Blume–Capel model on the body-centred tetragonal lattice, with J₁, J₂, J₃, J₄, J₅ and D

The infinite body-centred tetragonal lattice consists of the integer points (x, y, z) with all three coordinates even or all odd, with metric R² = x² + y² + 3z². Each site has a spin S = 0 or ±1, and H = Σ J SᵢSⱼ + Σ D Sᵢ², counting each pair once, with couplings labelled by symmetry class.

class | R² | example | pairs per site
1 | 4 | (0,0,0) to (2,0,0) | 2
2 | 5 | (0,0,0) to (1,1,1) | 4
3 | 8 | (0,0,0) to (2,2,0) | 2
4 | 12 | (0,0,0) to (0,0,2) | 1
5 | 13 | (0,0,0) to (3,1,1) | 8

Bound the ground-state energy per site, E₀, for (J₁, J₂, J₃, J₄, J₅, D) = (3, −1, −1, 2, 1, −2), (4, −1, 2, −1, 1, −1), (4, 2, 1, −1, −1, −1) and (3, −1, 1, −1, 1, 3).

With spatial averages Q = ⟨S²⟩ and C = ⟨SᵢSⱼ⟩, the energy per site is E = 2J₁C₁ + 4J₂C₂ + 2J₃C₃ + J₄C₄ + 8J₅C₅ + DQ. An inequality that holds in every state of a small cluster can be averaged over all the cluster's symmetry images. That makes it a linear constraint on these moments in any configuration, periodic or not. Below, a, b, c, … are the values on a cluster's sites, in order, and brackets give the classes of their pairs. Each step adds a constraint that the last optimum violates, and minimizes E again. The steps were picked from a wider search, with the final certificate known.

For (3, −1, −1, 2, 1, −2), E = −2Q + 6C₁ − 4C₂ − 2C₃ + 2C₄ + 8C₅. Term by term, E ≥ −24 at the moments (Q, C₁, C₂, C₃, C₄, C₅) = (1, −1, 1, 1, −1, −1).
On the triangle a (0,0,0), b (1,1,1), c (0,0,2) [ab, bc in class 2; ac in 4], the integer N = 2b−a−c has ⟨N⟩ = 0 and ⟨N²⟩ = 6Q − 8C₂ + 2C₄, so N(N−1) ≥ 0 gives L₁ = 3Q − 4C₂ + C₄ ≥ 0. It was −2 at the last optimum; now linear programming gives E ≥ −22 at (1, −1, 1/2, 1, −1, −1).
On the right triangle a (−2,0,0), b (0,2,0), c (1,1,1) [bc in 2; ab in 3; ac in 5], (a−2b+c)(a−2b+c−1) ≥ 0 gives L₂ = 3Q − 2C₂ − 2C₃ + C₅ ≥ 0. It was −1; now E ≥ −21 at (1, −1, 1/2, 1/2, −1, −1).
On (0,0,0), (0,2,0), (3,1,1) [ab in 1; ac, bc in 5], a² + b² + 2ab + ac + bc ≥ 0 in all 3³ states, so L₃ = Q + C₁ + C₅ ≥ 0. It was −1; now E ≥ −15 at (1, 0, 1/2, 1/2, −1, −1).
On the sites of L₂, −ab + ac − bc ≥ −1 in all 3³ states, so L₄ = 1 − C₂ − C₃ + C₅ ≥ 0. It was −1; now E ≥ −13 at (1, −1, 1/2, 1/2, −1, 0).
On the sites of L₁, a² + c² − ab + 2ac − bc ≥ 0 in all 3³ states, so L₅ = Q − C₂ + C₄ ≥ 0. It was −1/2; now E ≥ −12 at (1, −1, 2/3, 1/3, −1/3, 0).
The certificate is E + 12 = 6L₃ + 2L₄ + 2L₅ + 10(1 − Q), in which no term is negative. From above, a search of periodic cells suggests S = −1 where x + y + z ≡ 0, 1 mod 4; otherwise S = +1 (4-site cell). Per cell SᵢSⱼ sums to −8 over 8, 0 over 16, 8 over 8, −4 over 4 and 0 over 32 pairs, and the moments are (1, −1, 0, 1, −1, 0), so E₀ = −12.
Relative to the ordering energy (a uniformly random configuration’s energy minus this one’s), −4/3 + 12 = 32/3, the gap went 113%, 94%, 84%, 28%, 9.4%, 0, and dropping one constraint reopens it to 56% (L₃), 19% (L₄) or 9.4% (L₅). The simpler choice of S = −1 where x − y ≡ 0 mod 4; otherwise S = +1 (2-site cell) has moments (1, −1, 0, 1, 1, 0), so the certificate's nonzero term is L₅ = 2, and it lies 2·2 = 4 above the lower bound.

For (4, −1, 2, −1, 1, −1), E = −Q + 8C₁ − 4C₂ + 4C₃ − C₄ + 8C₅. With L₁ to L₅, E ≥ −18 at (1, −1, 1, −1, 1, 0).
On (0,0,0), (2,2,0), (1,1,1) [ac, bc in 2; ab in 3], (a+b−2c)(a+b−2c−1) ≥ 0 gives L₆ = 3Q − 4C₂ + C₃ ≥ 0. It was −2; now E ≥ −16 at (1, −1, 1/2, −1, 1, 0).
On (0,0,0), (2,0,0), (0,2,0) [ab, ac in 1; bc in 3], ab + ac + bc ≥ −1 in all 3³ states, so L₇ = 1 + 2C₁ + C₃ ≥ 0. It was −2, but (1, 0, 1/2, −1, 1, −1) still reaches −16.
On the sites of L₃, ab + ac + bc ≥ −1 in all 3³ states, so L₈ = 1 + C₁ + 2C₅ ≥ 0. It was −1; now E ≥ −12 at (1, 0, 1/2, −1, 1, −1/2).
On the sites of L₆, ab − ac − bc ≥ −1 in all 3³ states, so L₉ = 1 − 2C₂ + C₃ ≥ 0. It was −1; now E ≥ −10 at (1, −3/5, 3/5, 1/5, 1, −1/5).
On a (0,0,0), b (2,0,0), c (0,2,0), d (2,2,0), e (1,1,1), add these lines, whose means follow the arrows:
  ab + ac + bd + cd → 4C₁
  −(ae + be + ce + de) → −4C₂
  ad + bc → 2C₃
Over 3⁵ states the least sum is −2, so L₁₀ = 1 + 2C₁ − 2C₂ + C₃ ≥ 0. It was −6/5, but (1, 0, 0, −1, 1, −1/2) still reaches −10.
On (0,0,0), (3,1,1), (1,3,1) [bc in 3; ab, ac in 5], ab + ac + bc ≥ −1 in all 3³ states, so L₁₁ = 1 + C₃ + 2C₅ ≥ 0. It was −1; now E ≥ −26/3 at (1, −1/3, 0, −1/3, 1, −1/3).
On a (0,0,0), b (2,0,0), c (0,2,0), d (3,1,1), e (1,3,1), add:
  ab + ac → 2C₁
  bd + ce → 2C₂
  bc + de → 2C₃
  ad + ae + be + cd → 4C₅
Over 3⁵ states the least sum is −2, so L₁₂ = 1 + C₁ + C₂ + C₃ + 2C₅ ≥ 0. It was −1/3; now E ≥ −42/5 at (1, −1/5, 1/5, −1/5, 1, −2/5).
The certificate is E + 42/5 = (12/5)L₈ + (12/5)L₁₀ + (4/5)L₁₁ + (4/5)L₁₂ + (1 − Q) + (1 − C₄). Take S = −1 where 2x − y ≡ 0, 1, 3, 4, 7 mod 10; otherwise S = +1 (10-site cell). Per cell SᵢSⱼ sums to −4 over 20, 8 over 40, −4 over 20, 10 over 10 and −32 over 80 pairs, which matches the optimum, so E₀ = −42/5.
Relative to the ordering energy, −2/3 + 42/5 = 116/15, the gap went 124%, 98%, 98%, 47%, 21%, 21%, 3.4%, 0, and dropping one constraint reopens it to 13% (L₈), 21% (L₁₀), 3.4% (L₁₁) or 3.4% (L₁₂). For general couplings the multipliers are (2J₁ − 4J₂ − 8J₃ + 16J₅)/5 on L₈, (2J₁ − 4J₂ + 2J₃ − 4J₅)/5 on L₁₀, (4J₃ + 12J₅ − 6J₁ − 8J₂)/5 on L₁₁, (4J₁ + 12J₂ + 4J₃ − 8J₅)/5 on L₁₂, −D on (1 − Q) and −J₄ on (1 − C₄). Varying J₅ alone, the proof holds for 2/3 ≤ J₅ ≤ 3/2. Above 3/2 the structure is beaten by S = −1 where x − y ≡ 0, 2 mod 8; otherwise S = +1 (4-site cell), with moments (1, 0, 1/2, 0, 1, −1/2).

For (4, 2, 1, −1, −1, −1), E = −Q + 8C₁ + 8C₂ + 2C₃ − C₄ − 8C₅. With L₁ to L₁₂, E ≥ −24 at (1, −1, −1, 1, 1, 1).
On (0,0,0), (2,0,0), (1,1,1) [ab in 1; ac, bc in 2], ab + ac + bc ≥ −1 in all 3³ states, so L₁₃ = 1 + C₁ + 2C₂ ≥ 0. It was −2; now E ≥ −16 at (1, −1, 0, 1, 1, 1).
On the sites of L₃, ab − ac − bc ≥ −1 in all 3³ states, so L₁₄ = 1 + C₁ − 2C₅ ≥ 0. It was −2; now E ≥ −12 at (1, 0, −1/2, −1, 1, 1/2).
On the sites of L₁₁, −ab − ac + bc ≥ −1 in all 3³ states, so L₁₅ = 1 + C₃ − 2C₅ ≥ 0. It was −1; now E ≥ −32/3 at (1, −1/3, −1/3, −1/3, 1, 1/3).
On the sites of L₁₀, add:
  ab + ac + bd + cd → 4C₁
  ae + be + ce + de → 4C₂
  ad + bc → 2C₃
Over 3⁵ states the least sum is −2, so L₁₆ = 1 + 2C₁ + 2C₂ + C₃ ≥ 0. It was −2/3; now E ≥ −10 at (1, 0, −1/2, 0, 1, 1/2).
The certificate is E + 10 = 3L₁₃ + 3L₁₄ + L₁₅ + L₁₆ + (1 − Q) + (1 − C₄). Take S = −1 where 3x − y ≡ 0, 2 mod 8; otherwise S = +1 (4-site cell). Per cell SᵢSⱼ sums to 0 over 8, −8 over 16, 0 over 8, 4 over 4 and 16 over 32 pairs, which matches the optimum, so E₀ = −10.
Relative to the ordering energy, −2/3 + 10 = 28/3, the gap went 150%, 64%, 21%, 7.1%, 0, and dropping one constraint reopens it to 21% (L₁₃), 64% (L₁₄), 21% (L₁₅) or 7.1% (L₁₆). As C₅ = 1/2 − (1/4)L₁₃ − (1/4)L₁₄ − (1/4)L₁₅ + (1/4)L₁₆, any configuration within ε of E₀ has 1/2 − (1/4)ε ≤ C₅ ≤ 1/2 + (1/4)ε.

For (3, −1, 1, −1, 1, 3), E = 3Q + 6C₁ − 4C₂ + 2C₃ − C₄ + 8C₅. With L₁ to L₁₆, E ≥ −68/13 at (7/13, −1/13, 5/13, −1/13, 1, −6/13).
On (0,0,0), (0,0,2) [in class 4], (a−b)(a−b−1) ≥ 0 gives L₁₇ = Q − C₄ ≥ 0. It was −6/13; now E ≥ −62/13 at (7/13, −1/13, 5/13, −1/13, 7/13, −6/13).
On the sites of L₆, a² + b² + 2c² + 2ab − 3ac − 3bc ≥ 0 in all 3³ states, so L₁₈ = 2Q − 3C₂ + C₃ ≥ 0. It was −2/13; now E ≥ −14/3 at (5/9, −1/9, 1/3, −1/9, 5/9, −4/9).
On the sites of L₁₀, add:
  2e² + a² + b² + c² + d² → 6Q
  2(ab + ac + bd + cd) → 8C₁
  −3(ae + be + ce + de) → −12C₂
  2(ad + bc) → 4C₃
Over 3⁵ states the least sum is 0, so L₁₉ = 3Q + 4C₁ − 6C₂ + 2C₃ ≥ 0. It was −1; now E ≥ −4 at (5/11, 1/11, 7/22, 1/11, 5/11, −6/11).
The certificate is E + 4 = (10/3)L₈ + (2/3)L₁₁ + L₁₇ + (2/3)L₁₉. Take S = −1 where x − y ≡ 0, 2 mod 8; otherwise S = +1 (4-site cell). Per cell SᵢSⱼ sums to 0 over 8, 8 over 16, 0 over 8, 4 over 4 and −16 over 32 pairs, and the moments are (1, 0, 1/2, 0, 1, −1/2), so E₀ = −4.
Relative to the ordering energy, 2 + 4 = 6, the gap went 21%, 13%, 11%, 0, and dropping one constraint reopens it to 24% (L₈), 5.6% (L₁₁), 9.1% (L₁₇) or 11% (L₁₉). The simpler choice of S = −1 where x − y ≡ 0 mod 3; S = +1 for 2; otherwise S = 0 (3-site cell) has moments (2/3, −1/3, 1/6, 1/6, 2/3, −1/3), so the certificate's nonzero term is L₁₁ = 1/2, and it lies (2/3)·(1/2) = 1/3 above the lower bound.

The searches whose results were kept took 2 s.